Lower bounds from spin-reflection positivity for a 12-site piece of the square lattice in the Hubbard model

The sites, with one orbital each, lie on a square grid:

 1   2   3   4   5
 6   7   8   9  10  11
                12

The 15 nearest-neighbour bonds are 1–2–3–4–5, 6–7–8–9–10–11, 1–6, 2–7, 3–8, 4–9, 5–10 and 10–12. The Hamiltonian is H = −t Σ hᵢⱼ + U Σ nᵢ↑nᵢ↓, where hᵢⱼ = Σσ (c†ᵢσ cⱼσ + h.c.) hops along a bond. Here t = 1 and U = 2, so energies are in units of t.

E(M) is the lowest energy of this finite lattice model with 12 electrons and Sᶻ = M, that is, with total spin at least M. We certify these energies and the spin gap.

Bounds are rounded outwards (lower ones down, upper ones up), unless marked ≈. Differences and percentages come from the printed numbers, and errors marked < are rounded up.

Sites 1, 3, 5, 7, 9, 11 and 12 form one sublattice, against five in the other, and we start from half the difference, M = 1. Exchange particles and holes for the down spins, with a sign on one sublattice. A state becomes a 792×792 matrix W, indexed by the occupations a of seven up electrons and b of seven down holes. H acts as L(W) = TW + WT + D∘W, where T is the spinless hopping, ∘ multiplies entries, and D(a, b) = 14 − 2a·b. The cross term is minus a Gram matrix.

Replacing a Hermitian W by |W| can't raise that term and changes no other, so some lowest state has W₀ ⪰ 0 (Lieb). If W ≻ 0 and L(W) ⪰ eW, then E(1) tr(W₀W) = tr(W₀L(W)) ≥ e tr(W₀W). This matrix form of Barta's bound needs only 792×792 factorizations for 627,264 amplitudes. The one-electron levels are ±2.777, ±2.164, ±1.338, ±0.785, ±0.448 and 0 (twice). W = 1 has L(W) = 2T, so the lowest seven give e ≈ 2×(−7.512) = −15.024. The best determinant found gives −9.74665 and a converged Lanczos vector −10.30824. Errors below are measured from the latter, as shares of the correlation energy between the two, 0.56159.

The matrix exp(−βT) is a projected spin-density-wave state, and multiplying its entries by exp(−gD), a Gutzwiller factor, keeps it positive. With tr W² = 1 and δ = 10⁻⁷ added to the diagonal, the largest e and the Rayleigh quotient bracket E(1) (a dash is below −100):

β | g = 0 | g = 0.05 | g = 0.1 | g = 0.2 | g = 0.3
0.3 | [−12.2, −6.9] | [−12.4, −6.5] | [−12.5, −6.1] | [−12.9, −5.3] | [−13.2, −4.5]
0.5 | [−11.5, −8.7] | [−11.5, −8.5] | [−11.7, −8.2] | [−12.0, −7.4] | [−12.4, −6.5]
0.7 | [−37, −9.40] | [−12.7, −9.34] | [−11.11, −9.1] | [−11.5, −8.6] | [−11.9, −7.8]
1.5 | [–, −9.67] | [−42, −9.89] | [−17.2, −10.02] | [−11.4, −9.96] | [−11.4, −9.53]
3 | [–, −9.54] | [−57, −9.84] | [−33, −10.04] | [−25, −10.15] | [−21, −9.88]
10 | [–, −9.40] | [–, −9.72] | [–, −9.94] | [–, −10.09] | [–, −9.88]

The best lower bound here, at β = 0.7 and g = 0.1, errs by 143%, and the best upper bound, at β = 3 and g = 0.2, by 28%. The latter state's own lower bound is worse than that of W = 1. Lanczos vectors grown from W = 1 needn't be positive, so δ is tuned for their lower bounds.

steps | least eigenvalue of W | δ | E(1) ≥ | error | E(1) ≤ | error
4 | −0.03 | 0.1 | −12.58 | 405% | −8.468 | 328%
8 | −0.01 | 0.03 | −11.06 | 134% | −9.962 | 62%
12 | −0.004 | 0.1 | −12.38 | 369% | −10.224 | 15%
16 | −0.01 | 0.3 | −13.56 | 579% | −10.294 | 2.5%
24 | −2×10⁻⁴ | 0.001 | −11.15 | 150% | −10.30805 | 0.034%
32 | −8×10⁻⁶ | 10⁻⁴ | −10.42 | 20% | −10.30824 | <0.002%

After 104 Lanczos steps, W's eigenvalues begin 0.891, 0.206, 0.170, 0.169 and 0.153. With δ = 10⁻⁹ it proves −10.30826 ≤ E(1) ≤ −10.30824, in 4.5 s. Other sectors go the same way.

M | size of W | free electrons | E(M) ≥ | E(M) ≤ | E(M) − E(M − 1)
0 | 924 | −15.024 | −10.3083 | −10.3082 | –
1 | 792 | −15.024 | −10.3083 | −10.3082 | [−0.0001, 0.0001]
2 | 495 | −14.128 | −9.7674 | −9.7673 | [0.5408, 0.5410]
3 | 220 | −12.558 | −8.7452 | −8.7451 | [1.0221, 1.0223]
4 | 66 | −9.882 | −6.9513 | −6.9512 | [1.7938, 1.7940]
5 | 12 | −5.554 | −3.9082 | −3.9081 | [3.0430, 3.0432]
6 | 1 | 0.000 | 0.0000 | 0.0000 | [3.9081, 3.9082]

So E(1) belongs to a triplet, no state lies more than 0.0001 below it, and the lowest state of higher spin is 0.5408 to 0.5410 above it, against 0.896 for free electrons.